Counting the vibrational levels of ¹¹⁵In⁺–³He

Let ρ = r/(3.3 Å) > 0 be the scaled separation in ¹¹⁵In⁺–³He, and u = 1/ρ. Without rotation, in cm⁻¹,

H = −B d²/dρ² + V, B = 0.5267, V = −50.8u⁴ − 298.5u⁶ + 207.6u⁸ + 53.8u¹⁰.

B belongs to the reduced mass 2.939 daltons. V was fitted to counterpoise-corrected CCSD(T) energies in a diffuse triple-zeta basis from 2.9 to 6.3 Å (rms error 2% of the depth), so its coefficients are not the true long-range constants. The rounded numbers define H, whose continuum starts at 0.

Bound the number N of negative eigenvalues, and the scattering length of this model. All claims are about this model, not about experiment.

Bounds on the scattering length, and figures marked "at least" or "at most", are rounded outwards (lower ones down, upper ones up).

The substitution ψ(ρ) = ρφ(u) turns ⟨H⟩/B into ∫(φ′² + qφ²)du, where bound states have φ(0) = 0, and

q = V/(Bu⁴) ≈ −96.45 − 566.7u² + 394.2u⁴ + 102.1u⁶.

The long tail is now a finite well, since q ≥ 0 beyond u ≈ 1.11274. Bargmann's bound is the integral of u|q| over that well, about 59.71 + 217.22 − 124.7 − 30.01 = 122.22, so N ≤ 122.

The curve Au⁶ − Cu⁴ is solvable at zero energy, by u·exp(−√(A/B)u²/2) times Laguerre polynomials, and gains a level each time C/√(AB) passes 3, 7, 11, …. It lies under V for A = 150 and C = 249.4, as 198.6 − 448.5u² + 207.6u⁴ + 53.8u⁶ ≥ 0. Then C/√(AB) = 28.06, so N ≤ 7.

By Sturm's oscillation theorem, N is the number of nodes of the solution of φ″ = qφ that decays into the repulsive wall; it need not vanish at u = 0. Enclose q between staircases and integrate from a point beyond which q ≥ 0. The higher staircase, started with φ = 0, raises H and can only lose nodes. The lower one, started with φ′ = 0, can only gain them. On 8 steps of 0.14, with the phase 0.14√(−q) of each step in units of π:

u | q at most | phase | nodes so far | q at least | phase | nodes so far
1.12 to 0.98 | 15 | – | 0 | −187 | 0.61 | 1
0.98 to 0.84 | −186 | 0.61 | 0 | −265 | 0.73 | 1
0.84 to 0.7 | −264 | 0.72 | 1 | −273 | 0.74 | 2
0.7 to 0.56 | −232 | 0.68 | 2 | −268 | 0.73 | 3
0.56 to 0.42 | −183 | 0.60 | 2 | −233 | 0.68 | 3
0.42 to 0.28 | −138 | 0.52 | 3 | −184 | 0.60 | 4
0.28 to 0.14 | −107 | 0.46 | 3 | −139 | 0.53 | 5
0.14 to 0 | −96 | 0.44 | 4 | −108 | 0.46 | 5

These staircases give 4 ≤ N ≤ 5. Once the two counts agree, no level crosses zero between the staircases, and the scattering length −3.3φ′(0)/φ(0) Å lies between theirs. Starting from u = 1.5:

steps | N | scattering length (Å) | time
16 | 4 to 5 | no bound | 20 ms
64 | 4 to 5 | no bound | 80 ms
256 | 4 | [−179, −97] | 10 ms
1024 | 4 | [−137, −118] | 50 ms
4096 | 4 | [−129.0, −124.3] | 200 ms
16384 | 4 | [−127.3, −126.0] | 800 ms

So ¹¹⁵In⁺–³He has exactly 4 vibrational levels in this model. Bargmann's integral is 30.6 times that, and the solvable curve has 3 too many. The semiclassical count, the integer part of ∫√(−q)du/π + 1/4 = 4.925, is right. Gribakin and Flambaum's estimate of the length is −32.4089 tan 4.4246912π = −134.42 Å, which is too low by at least 7.1 Å. Some other isotopes, with 16384 steps:

pair | B | semiclassical | N | scattering length (Å)
¹¹³In⁺–³He | 0.5269 | 4.92 | 4 | [−125.8, −124.5]
¹¹⁵In⁺–⁴He | 0.4002 | 5.61 | 5 | [−13.24, −13.13]

Gaps and ratios use the printed bounds unless stated. Intermediate decimals and uncertified values are each rounded from full precision.